Hydrogen in a spherical cavity: hypervirial bounds

In atomic units, H = −½∇² − 1/r acts in the 3D continuum region r < 3, with ψ = 0 at r = 3. Use moments of the density to locate E, the lowest level with ℓ = 1, and its force on the wall at r = R = 3, meaning −∂E/∂R at fixed potential. Levels are counted within that sector.

Bounds, including intermediate ones, are rounded outwards (lower ones down, upper ones up), and the e at which the search starts is rounded down. Gaps come from the printed numbers.

With r = 3x and e = 18E, u = r × (radial function) obeys −u″ + Qu = eu, where Q = 2/x² − 6/x. Let ∫u² dx = 1 and w = u′(1)². For g(0) = 0, the commutator with g∂ + ∂g gives ⟨Dg⟩ = g(1)w, where Dg = ½g‴ + 2(e − Q)g′ − Q′g. So
  g = x: w = 2e + 6⟨1/x⟩
  g = x²: w = 4e⟨x⟩ − 4⟨1/x⟩ + 18
  g = x³: w = 6e⟨x²⟩ − 5 + 30⟨x⟩
  g = x⁴: w = 8e⟨x³⟩ + 42⟨x²⟩
  g = x⁵: w = 10e⟨x⁴⟩ + 14⟨x²⟩ + 54⟨x³⟩
  g = x⁶: w = 12e⟨x⁵⟩ + 40⟨x³⟩ + 66⟨x⁴⟩
  g = x⁷: w = 14e⟨x⁶⟩ + 81⟨x⁴⟩ + 78⟨x⁵⟩
If Dg > 0 inside and g(1) ≤ 0, the two sides have opposite signs, so no level has that e. Dg is linear in e, so checking two energies excludes all between. The windows below are placed knowing the levels, from local-energy bounds.

Removing the wall at r = 3 lowers every level, to the Coulomb level n = 1 + 1 = 2, so E ≥ −1²/(2·2²) = −0.1250. The search therefore starts at e = −3.

g = x − 3x² + 2x³ has g(1) = 0 and
  x·Dg = e(2x − 12x² + 12x³) + 18 − 64x + 60x².
At e = −3 that is 18 − 70x + 96x² − 36x³, which stays above 2.4 on 0 < x < 1, coming closest near x = 0.51.
At e = 0 that is 18 − 64x + 60x², which stays above 0.93 on 0 < x < 1, coming closest near x = 0.53.
This excludes −3 ≤ e ≤ 0.

g = x + x² − 6x³ + 4x⁴ has g(1) = 0 and
  x·Dg = e(2x + 4x² − 36x³ + 32x⁴) + 2 + 48x − 180x² + 168x³.
At e = 0 that is 2 + 48x − 180x² + 168x³, which stays above 1.8 on 0 < x < 1, coming closest near x = 0.54.
At e = 2 that is 2 + 52x − 172x² + 96x³ + 64x⁴, which stays above 0.27 on 0 < x < 1, coming closest near x = 0.58.
This excludes 0 ≤ e ≤ 2.

g = x + x² − 7x³ + 9x⁵ − 4x⁶ has g(1) = 0 and
  x·Dg = e(2x + 4x² − 42x³ + 90x⁵ − 48x⁶) + 2 + 53x − 210x² + 126x³ + 326x⁴ − 264x⁵.
At e = 2 that is 2 + 57x − 202x² + 42x³ + 326x⁴ − 84x⁵ − 96x⁶, which stays above 1.4 on 0 < x < 1, coming closest near x = 0.48.
At e = 3 that is 2 + 59x − 198x² + 326x⁴ + 6x⁵ − 144x⁶, which stays above 0.31 on 0 < x < 1, coming closest near x = 0.50.
This excludes 2 ≤ e ≤ 3.

g = 2x + 3x² − 198x³ + 843x⁴ − 1386x⁵ + 1006x⁶ − 270x⁷ has g(1) = 0 and
  x·Dg = e(4x + 12x² − 1188x³ + 6744x⁴ − 13860x⁵ + 12072x⁶ − 3780x⁷) + 1044x − 5940x² + 16002x³ − 34604x⁴ + 44526x⁵ − 21060x⁶.
At e = 20 that is 1124x − 5700x² − 7758x³ + 100276x⁴ − 232674x⁵ + 220380x⁶ − 75600x⁷, which stays above 4.8x on 0 < x < 1, coming closest near x = 0.35.
At e = 23 that is 1136x − 5664x² − 11322x³ + 120508x⁴ − 274254x⁵ + 256596x⁶ − 86940x⁷, which stays above 0.75x on 0 < x < 1, coming closest near x = 0.74.
This excludes 20 ≤ e ≤ 23.

Local-energy bounds show that the lowest level is the only one between e = 3 and 20, with the next Δ ≈ 36.6 higher. For each degree of g, linear programs extend chains of excluded windows inwards from those two values until the steps become small, each aimed part of the way to the known level and checked exactly. On what is left, any g with g(1) = 1 puts w between the extremes of Dg.
degree | new windows | e ≥ | e ≤ | gap/Δ | w ≥ | w ≤ | seconds
4 | 0 | 3 | 20 | 0.46 | 17 | 54 | 0.06
6 | 1 | 4 | 20 | 0.44 | 20 | 54 | 0.09
8 | 18 | 8.4 | 9.9 | 0.041 | 28.8 | 31.9 | 0.4
10 | 21 | 8.6607 | 8.6657 | 1.4e-4 | 29.335 | 29.346 | 0.6
12 | 15 | 8.6619 | 8.6642 | 6.3e-5 | 29.3378 | 29.3425 | 0.7
The best of these give 0.48121 ≤ E ≤ 0.48135, and the force w/(2R³) = w/54 lies between 0.543292 and 0.543380.

The eigenfunction has e ≈ 8.66, ⟨1/x⟩ ≈ 2.002, ⟨x⟩ ≈ 0.5584 and ⟨x²⟩ ≈ 0.3384 (uncertified), so the first relation reads w ≈ 17.32 + 12.01 ≈ 29.3.